The order of the low levels of HeH₃³⁺ (cis chain, R = 1.5 bohr)

Two electrons move in the continuum around fixed nuclei: He, H(1), H(2) and H(3) form a chain with bonds R, bond angles of 120° and a dihedral angle of 0°, where R = 1.5. In atomic units Ĥ = h₁ + h₂ + 1/r₁₂, with h = −∇²/2 − 2/r_He − 1/r_H(1) − 1/r_H(2) − 1/r_H(3). Energies omit the nuclear repulsion, 2·1/1.5 + 2/1.5 + 1/2.598 + 2/2.598 + 2/3 ≈ 4.488. The point group is Cs, with He at (1.31, 0, 0), H(1) at (0.10, 0.89, 0), H(2) at (−1.27, 0.30, 0) and H(3) at (−1.45, −1.19, 0). Levels are numbered 1¹A′, 2¹A′, … in each sector. How much of their order can be proved?

Bounds are rounded outwards (lower ones down, upper ones up). Gaps come from the printed numbers.

The states of h below −0.749 are counted by the eigenvalues above 1 of its Birman–Schwinger kernel. Expanding that in 1540 Sturmians, with a bound on the rest, shows that eigenvalue number 22 is at most 0.979, so there are only 21: 15×a′ + 6×a″. Gaussian orbitals |i⟩ approximate those, and 3×a″ + 7×a′ more allow for correlation. Bounds on their residuals prove h ≥ Σ eᵢ|i⟩⟨i| − 0.749(1 − P), where P projects on all 31. These are the main ones used below, with their radius about the centre of charge, their mean inverse distance from each kind of centre (which shows where they sit) and their e:

orbital | √⟨r²⟩ | ⟨1/r_He⟩ | ⟨1/r_H(1)⟩ | ⟨1/r_H(2)⟩ | ⟨1/r_H(3)⟩ | e
1a′ | 1.41 | 1.84 | 0.81 | 0.45 | 0.36 | −3.469
2a′ | 1.54 | 0.69 | 0.84 | 1.04 | 0.65 | −2.637
3a′ | 1.84 | 0.56 | 0.90 | 0.62 | 0.78 | −2.102
1a″ | 2.00 | 0.57 | 0.59 | 0.48 | 0.40 | −1.730
4a′ | 2.1 | 0.60 | 0.56 | 0.73 | 0.50 | −1.627

Without repulsion a configuration has its bare energy, the sum of its e. A state with an electron outside P is only known to lie above −3.469 − 0.749 = −4.218, a ceiling on every bound from these orbitals. Bazley's projection restores part of the repulsion: by Cauchy–Schwarz, 1/r₁₂ is at least the operator that is (Q r₁₂ Q)⁻¹ on a set Q of configurations and 0 elsewhere, so that replacement lowers every level. Here Q holds all 961 products, and the true Ĥ in the same space gives upper bounds (18 s). Each gap is relative to the level's distance below the one-electron ion at −3.464.

level | leading configuration (uncertified) | its bare energy | lower | upper | gap
1¹A′ | (1a′)² 81% | −3.469 − 3.469 = −6.938 | −6.021 | −5.965 | 2.2%
1³A′ | 1a′ 2a′ 97% | −3.469 − 2.637 = −6.106 | −5.647 | −5.634 | 0.60%
2¹A′ | 1a′ 2a′ 69% | −3.469 − 2.637 = −6.106 | −5.478 | −5.428 | 2.5%
2³A′ | 1a′ 3a′ 95% | −3.469 − 2.102 = −5.571 | −5.107 | −5.089 | 1.1%
3¹A′ | 1a′ 3a′ 76% | −3.469 − 2.102 = −5.571 | −5.022 | −4.984 | 2.5%
1³A″ | 1a′ 1a″ 94% | −3.469 − 1.730 = −5.199 | −4.724 | −4.710 | 1.1%
1¹A″ | 1a′ 1a″ 87% | −3.469 − 1.730 = −5.199 | −4.684 | −4.663 | 1.8%
4¹A′ | (2a′)² 70% | −2.637 − 2.637 = −5.274 | −4.656 | −4.621 | 3.0%
3³A′ | 1a′ 4a′ 84% | −3.469 − 1.627 = −5.096 | −4.651 | −4.633 | 1.5%

The same calculation puts every other level at −4.560 or above, so exactly 5·1 + 4·3 = 17 states lie lower, counting each level's spin and spatial degeneracy. The proved order is 1¹A′ < 1³A′ < 2¹A′ < 2³A′ < 3¹A′ < 1³A″ < 1¹A″ < {4¹A′, 3³A′}, with overlapping enclosures in braces. Repulsion puts 1¹A″ below 4¹A′, although 1a′ 1a″ starts 0.075 above (2a′)².

Separate Temple–Lehmann bounds with correlated Gaussians narrow 1¹A′ to [−5.970649, −5.970380], 1³A′ to [−5.635161, −5.634881] and 1³A″ to [−4.712451, −4.711627].

Where one configuration makes up at least half of both a triplet and a singlet of the same symmetry, the best of these enclosures test Hund's rule. The means are those of the pure configuration in each spin:

configuration | levels | ⟨r₁₂⟩ | ⟨1/r₁₂⟩ | singlet − triplet | lower level
1a′ 2a′ | 1³A′, 2¹A′ | 2.33, 2.00 | 0.487, 0.718 | [0.156881, 0.207161] | triplet
1a′ 3a′ | 2³A′, 3¹A′ | 2.38, 2.21 | 0.493, 0.620 | [0.067, 0.123] | triplet
1a′ 1a″ | 1³A″, 1¹A″ | 2.24, 2.07 | 0.522, 0.622 | [0.027627, 0.049451] | triplet